The first electron miniband of a nonpolar ZnO/MgZnO superlattice with five layers in 9 nm

At zero in-plane momentum, an electron's envelope u(z) has H = −(d/dz) p (d/dz) + V, with p = (38.1/m) meV nm² for a relative mass m. These model layers repeat without end:

layer | material | d (nm) | V (meV) | m
1 | Mg0.3Zn0.7O | 0.5 | 420 | 0.3
2 | ZnO | 3.5 | 0 | 0.24
3 | Mg0.1Zn0.9O | 0.8 | 140 | 0.26
4 | Mg0.3Zn0.7O | 1.2 | 420 | 0.3
5 | ZnO | 3 | 0 | 0.24

Enclose miniband 1 for all Bloch vectors, in meV.

All bounds are rounded outwards (lower ones down, upper ones up). Widths, gaps and percentages come from the printed bounds.

A free (Neumann) cut lets u jump, so it can only lower the levels. A hard (Dirichlet) one forces u = 0, and can only raise them. Neither leaves any dependence on the Bloch vector. Cutting all five interfaces leaves boxes with levels V + p(jπ/d)², from j = 0 if free and j = 1 if hard. Here p ≈ 127.0, 158.8, 146.54, 127.0, 158.8 and pπ²/d² ≈ 5014, 127.9, 2260, 870.4, 174.1. Rounded outwards, the free levels start 0, 0 and the hard ones 128, 175.

Cutting through the middles of layers 1 and 4 leaves two wells.

between layers | lowest free levels ≥ | lowest hard levels ≤
1 and 4 | 43.2, 181.8 | 68.8, 267.6
4 and 1 | 56.3 | 106.4

Sorted, these put miniband 1 in [43.2, 68.8] and miniband 2 above 56.3, which doesn't separate them.

Each level is certified by a count. A layer's solution with end values u and w gives ⟨H − E⟩ = a(u² + w²) − 2buw, where q = √(|E − V|/p), a = pq cot qd and b = pq/sin qd (hyperbolic if E < V). Adding these forms gives an exact Schur complement, a cyclic matrix in which neighbouring interfaces couple by −b (the last by +b if u is antiperiodic). So the levels below E number Σ ⌊qd/π⌋, over layers with E > V, plus that matrix's negative pivots (Wittrick–Williams).

By Floquet theory the bottom of miniband 1 is the first periodic level. At E = 47.5, with p and q unrounded in the later columns:

layer | E − V | q | qd | a | b
1 | −372.5 | 1.7126 | 0.856 | 313.246 | 225.423
2 | 47.5 | 0.5470 | 1.915 | −31.081 | 92.231
3 | −92.5 | 0.7945 | 0.636 | 207.200 | 171.397
4 | −372.5 | 1.7126 | 2.055 | 224.757 | 56.642
5 | 47.5 | 0.5470 | 1.641 | −6.107 | 87.051

From the interface before layer 1, the diagonal is 307.139, 282.165, 176.119, 431.957, 218.650 and the corner entry −87.051. These rounded entries have pivots 307, 117, 103, 147, 0.46, of the same signs as the exact ones, so the count is 0 + 0 = 0 and the bottom is above 47.5.

The top of miniband 1 is the first antiperiodic level. At E = 50.5:

layer | E − V | q | qd | a | b
1 | −369.5 | 1.7057 | 0.853 | 312.79 | 225.63
2 | 50.5 | 0.5640 | 1.974 | −38.20 | 97.34
3 | −89.5 | 0.7815 | 0.625 | 206.44 | 171.76
4 | −369.5 | 1.7057 | 2.047 | 223.97 | 56.90
5 | 50.5 | 0.5640 | 1.692 | −10.91 | 90.20

From the interface before layer 1, the diagonal is 301.88, 274.59, 168.24, 430.41, 213.06 and the corner entry 90.20. These rounded entries have pivots 302, 106, 78.8, 56.1, −14.2, of the same signs as the exact ones, so the count is 0 + 1 = 1 and the top is below 50.5.

Bisecting on the same count gives the levels for each choice of cut:

cut at | bottom ≥ | top ≤ | excess over the last row's width | time
every interface | 0 | 128 | 4284% | –
every barrier | 43.2 | 68.8 | 777% | 0.2 s
middle of layer 1 only | 43.8 | 66.8 | 688% | 78 ms on average
middle of layer 2 only | 47.2 | 75.0 | 852% | –
middle of layer 3 only | 34.0 | 57.9 | 718% | –
middle of layer 4 only | 47.50 | 50.43 | 0.34% | –
middle of layer 5 only | 44.3 | 54.9 | 263% | –
no cut | 47.50 | 50.42 | – | 57 ms

The free cut in layer 1 loses about 3.7 at the bottom. Adding γu² just after it and subtracting γu² just before it changes nothing in the uncut crystal, but makes the bound 46.20 at γ = 20, 47.50 at γ = 39 and 35.34 at γ = 79 meV nm. These γ are chosen from the uncut crystal's edge state, as about half, once and twice its p(du/dz)/u ≈ 39.5 there.

With no cut, the bottom is also at most 47.51 and the top at least 50.41, so the width lies in [2.90, 2.92]. Miniband 2 starts in [81.51, 81.52], so the gap above lies in [31.09, 31.11].